Hydrogen in a hard sphere with a magnetic field

In atomic units and without spin, H = ½(p + A)² − 1/r, with A = 2(−y, x, 0), in the continuum ball r < 1, with ψ = 0 at its wall. Enclose E, the lowest level with L_z = −2 and even parity in z. Levels are counted within that sector.

Bounds are rounded outwards (lower ones and floors down, upper ones up). Gaps come from the printed numbers.

Split off U = 2(x² + y²), which is at least 0 in the ball. The rest, including 2L_z, separates, and local energies bound its first levels:
level | orbital | at least
1 | 3d | 10.96
2 | 5g | 28.03
3 | 4d | 35.31

Try f = r²(1 − r)Y(2, −2), where Y(ℓ, m) are normalized spherical harmonics with Condon–Shortley signs.
  (x² + y²)Y(2, −2) = r²[(6/7)Y(2, −2) − (2√3/21)Y(4, −2)], and ⟨r²⟩ = 28/55.
With ⟨½p²⟩ = 18 and ⟨1/r⟩ = 3/2, E ≤ 18 − 1.5 − 4 + 48/55 ≤ 13.38, and the variance is 138.3. Temple's bound E ≥ ⟨H⟩ − variance/(ρ − ⟨H⟩) needs a floor ρ under level 2 but above ⟨H⟩, and 28.03 is one.

With ρ = 28.03 as the floor for level 2, the single function f gives about 13.373 − 138.3/14.66, so E ≥ 3.9. Two orthogonal functions, each normalized, do better:
function | row of H | row of H² | coefficient
r²(1 − r)Y(2, −2) | 13.3727, 7.1914 | 317.1133, 781.9519 | 30
r²(1 − r)(r − 7/10)Y(2, −2) | 7.1914, 43.1308 | 781.9519, 3567.5770 | −7
That mixture has ⟨H⟩ ≈ 11128.4512/949 ≈ 11.7265, ⟨H²⟩ ≈ 131793.445/949 ≈ 138.8761 and variance 1.37, so 11.642 ≤ E ≤ 11.727.

Lehmann's lower bound is Temple's for the best mixture. Here it and Ritz's upper bound use polynomials in r, x, y and z that vanish at the wall, and Δ ≈ 17.0 is the distance to level 2.
degree | functions | Lehmann from 28.03 | Ritz | gap/Δ | seconds, given the matrices
3 | 1 | 3.9 | 13.4 | 0.56 | 0.003
4 | 2 | 11.647 | 11.726 | 0.0046 | 0.004
5 | 4 | 11.652 | 11.715 | 0.0037 | 0.004
6 | 6 | 11.70420 | 11.70446 | 1.5e-5 | 0.004
7 | 9 | 11.70422 | 11.70446 | 1.4e-5 | 0.005
9 | 16 | 11.70444205 | 11.70444235 | 1.8e-8 | 0.006

The best function has ⟨x² + y²⟩ ≈ 0.366 (f has 0.436), and its largest weights are 0.999920 on Y(2, −2) and 8.0e-5 on Y(4, −2) (uncertified).

Scaling the applied field:
factor | steps in s | level 2's floor before | after | lower | upper
0.1 | 0 | 31.63 | 31.63 | 14.5748 | 14.5749
0.3 | 0 | 30.83 | 30.83 | 13.8342 | 13.8343
0.7 | 0 | 29.23 | 29.23 | 12.5298 | 12.5299
1 | 0 | 28.03 | 28.03 | 11.7044 | 11.7045
1.3 | 0 | 26.83 | 26.83 | 11.0071 | 11.0072